Weighted clusters for the spin-1/2 Heisenberg model in a field on the bilayer square lattice, J = (1, 1), h = 1

Spins 1/2 sit on the infinite bilayer square lattice. Its 2D cell has two sites (A1, A2), and A1(1,0) is A1 shifted by (1,0) cells. Each cell's five bonds form two symmetry classes:
class 1, J₁ = 1: A1–A1(1,0), A1–A1(0,1), A2–A2(1,0), A2–A2(0,1) (in a layer, making separate nets)
class 2, J₂ = 1: A1–A2 (rungs, making dimers)
H = Σ J Sᵢ·Sⱼ − h Σ Sᶻᵢ counts each bond once, with h = 1 and ħ = 1. Bound the ground-state energy per site, e.

Bounds are rounded outwards (lower ones down, upper ones up). Unless stated otherwise, gaps and percentages come from the printed numbers.

Let c₁, c₂ be the means of ⟨S·S⟩ over each class and m that of ⟨Sᶻ⟩ over the sites. Then e = 2c₁ + 0.5 c₂ − m. Let each bond take the field 0.2 |J| from each end. One bond splits by its total Sᶻ, with levels −0.75, 0.25, 0.05, 0.45. Term by term, e ≥ −(5/2) × 0.75 = −1.8750.

Any state bounds e from above. These repeat a unit along the given cell vectors, perhaps with commuting or disjoint gates on top, so that interval arithmetic can evaluate them on the infinite lattice.
optimized unit | repeated by | e ≤
four unentangled spins | (1,1) (1,−1) | −0.675 + 10⁻⁶
four spins with 10 commuting gates exp(−iθSᶻSᶻ), one a bond, in local axes | (1,1) (1,−1) | −0.8007
one 16-site cluster | (2,2) (2,−2) | −0.7758
one 16-site cluster joined by four 4-site gates | (2,2) (2,−2) | −0.8173

For Anderson's cluster bound, spread one cell's total couplings, 4 for c₁, 1 for c₂ and −2 for m, over the matching terms in a cluster, to make an operator W. Averaged over its symmetry copies, ⟨W⟩ = 2e in the ground state, so e ≥ λ/2 for its lowest eigenvalue λ. The weights can be tuned, and other terms added with weights that cancel over equivalent places, since neither changes that average. These are six of 43 clusters tried with tuned weights, each the best trade-off of bound and simplicity in its size range, except IV, picked as a weaker contrast:
I, A1 with four of its five neighbours: A1, A1(−1,0), A1(0,1), A1(0,−1), A2
II, A1 with its five neighbours: A1, A2, A1(1,0), A1(−1,0), A1(0,1), A1(0,−1)
III, a square with four of its twelve neighbours: A1, A2, A2(1,0), A1(1,0), A1(−1,0), A2(−1,0), A1(0,1), A1(0,−1)
IV, a class-1 square with four of its twelve neighbours: A1, A1(1,0), A1(1,1), A1(0,1), A2, A2(1,0), A2(0,1), A2(1,1)
V, a class-1 bond with its eight neighbours and two further sites: A1, A1(1,0), A2, A2(1,0), A1(−1,0), A1(2,0), A2(−1,0), A2(2,0), A1(0,1), A1(0,−1), A1(1,1), A1(1,−1)
VI, A1 with its five neighbours and eight further sites: A1, A2, A1(1,0), A1(−1,0), A1(0,1), A1(0,−1), A1(1,1), A1(1,−1), A1(−1,1), A1(−1,−1), A2(1,0), A2(−1,0), A2(0,1), A2(0,−1)

The table has certified lower bounds on e, with the number of free weights in brackets. The gap is from a row's best bound to the best trial state's energy, relative to that energy's magnitude, 0.8173.
cluster | sites | bonds by class | equal weights | tuned weights | added pair terms | added three-site terms | gap | seconds
I | 5 | 3+1 | −1.2426 | −0.9816 (4) | −0.9816 (8) | −0.9816 (14) | 20% | 0.2
II | 6 | 4+1 | −1.2084 | −0.9156 (2) | none free | none free | 12% | 0.6
III | 8 | 6+3 | −1.0953 | −0.9133 (7) | −0.9087 (21) | −0.8967 (69) | 9.7% | 2
IV | 8 | 8+4 | −1.0504 | none free | none free | none free | 29% | 0.6
V | 12 | 12+4 | −1.0007 | −0.8987 (10) | −0.8796 (42) | −0.8700 (199)* | 6.4% | 52
VI | 14 | 16+5 | −1.0253 | −0.8865 (7) | −0.8679 (27) | not run | 6.2% | 15
A * marks a search that stopped early. On VI, tuned weights close 67% of the gap from −1.0253 and added pair terms 8.9%. The 6 sites of II beat the 8 of IV by 0.1348.

Number the sites of VI from 1 to 14. Each row's terms share its weight evenly.
for | terms | equal weight | mean in a ground state of that W | tuned weight
c₁ | 1–3, 1–4, 1–5, 1–6 | 1 | −0.317 | 2.31
c₁ | 2–11, 2–12, 2–13, 2–14 | 1 | −0.354 | 0.99
c₁ | 3–7, 3–8, 4–9, 4–10, 5–7, 5–9, 6–8, 6–10 | 2 | −0.388 | 0.7
c₂ | 1–2 | 0.2 | −0.261 | 0.71
c₂ | 3–11, 4–12, 5–13, 6–14 | 0.8 | −0.333 | 0.29
m | 1 | −1/7 | 0.332 | −0.68
m | 2 | −1/7 | −0.307 | −0.35
m | 3, 4, 5, 6 | −4/7 | −0.284 | −0.64
m | 7, 8, 9, 10 | −4/7 | 0.366 | −0.12
m | 11, 12, 13, 14 | −4/7 | 0.412 | −0.21
Equal weights let m be −0.307 on site 2 but 0.412 on the equivalent site 11. Tuning gives these two terms the weights −0.35 and −0.053, and both means become 0.071 in a mixture of the tuned W's lowest states. For total Sᶻ = −1, 0, 1, 2, 3, W's lowest levels are −1.7557, −1.7678, −1.7730, −1.7675, −1.7044, and no other sector goes below the least of them. With these rounded weights, interval Cholesky factorization proves W ≥ −1.7731, so e ≥ −0.8866. The table's −0.8865 comes from a separate certificate, with the weights tuned to seven decimals.

That optimum still tells apart operators that the lattice makes equivalent. Added terms equalize the sets (a), (b) and (c) in turn, each the best of up to four tried, using five of the 20 further free weights.
set | added terms | mean just before its turn | weight
(a) | SˣSˣ + SʸSʸ on 1–11, 1–12, 1–13, 1–14 | 0.186 | −0.85
(a) | SˣSˣ + SʸSʸ on 2–3, 2–4, 2–5, 2–6 | 0.185 | 0.42
(a) | SˣSˣ + SʸSʸ on 7–11, 7–13, 8–11, 8–14, 9–12, 9–13, 10–12, 10–14 | 0.245 | 0.43
(b) | SˣSˣ + SʸSʸ on 2–7, 2–8, 2–9, 2–10 | −0.149 | 0.44
(b) | SˣSˣ + SʸSʸ on 3–13, 3–14, 4–13, 4–14, 5–11, 5–12, 6–11, 6–12 | −0.186 | −0.44
(c) | Sᶻ₁Sᶻ₁₁, Sᶻ₁Sᶻ₁₂, Sᶻ₁Sᶻ₁₃, Sᶻ₁Sᶻ₁₄ | 0.063 | −0.48
(c) | Sᶻ₂Sᶻ₃, Sᶻ₂Sᶻ₄, Sᶻ₂Sᶻ₅, Sᶻ₂Sᶻ₆ | 0.067 | 0.34
(c) | Sᶻ₇Sᶻ₁₁, Sᶻ₇Sᶻ₁₃, Sᶻ₈Sᶻ₁₁, Sᶻ₈Sᶻ₁₄, Sᶻ₉Sᶻ₁₂, Sᶻ₉Sᶻ₁₃, Sᶻ₁₀Sᶻ₁₂, Sᶻ₁₀Sᶻ₁₄ | 0.082 | 0.14
The ten earlier weights are now 2.47, 1.04, 0.49, 0.77, 0.23, −0.73, −0.4, −0.6, −0.09, −0.18. With this rounding, W ≥ −1.7497, so e ≥ −0.8749, a gain of 0.0117. With unrounded weights, the three steps bring 46.3%, 45.4% and 8.3% of the gain. The table's −0.8679 comes from a separate certificate, with all 27 free weights tuned to seven decimals.

The best lower bound is the table's entry for VI with added pair terms, whose certificate isn't printed. So −0.8679 ≤ e ≤ −0.8173, which is 0.1423 to 0.1929 below the unentangled state's −0.675. Diagonalizing 16 sites with periods (2,2) (2,−2) gives an uncertified −0.8582.
uncertified mean | optimum of cluster VI | best trial state | difference × coefficient in e
c₁ | −0.3222 | −0.2949 | 0.0546
c₂ | −0.3127 | −0.3015 | 0.0056
m | 0.0672 | 0.0767 | −0.0095
The last column adds up to 0.0507, which differs from cluster VI's gap of 0.0506 owing to rounding.

Retuning cluster V, without added terms, at other values of h gives these bounds, beside its uncertified means:
h | e ≥ | c₁ | c₂ | m
0.25 | −0.8701 | −0.35 | −0.34 | 0.01
0.5 | −0.8746 | −0.35 | −0.34 | 0.03
0.75 | −0.8838 | −0.34 | −0.33 | 0.05
1.25 | −0.9187 | −0.33 | −0.32 | 0.08
1.5 | −0.9420 | −0.32 | −0.31 | 0.10
2 | −1.0066 | −0.28 | −0.27 | 0.15
Used as a trial state at another h, the original ground state has energy e + (−m)(h − 1), which can't be below that row's bound. Since e ≤ −0.8173, h = 2 gives m ≤ (−1.0066 + 0.8173)/(−1) ≤ 0.190 and h = 0.25 gives m ≥ (−0.8701 + 0.8173)/0.75 ≥ −0.071.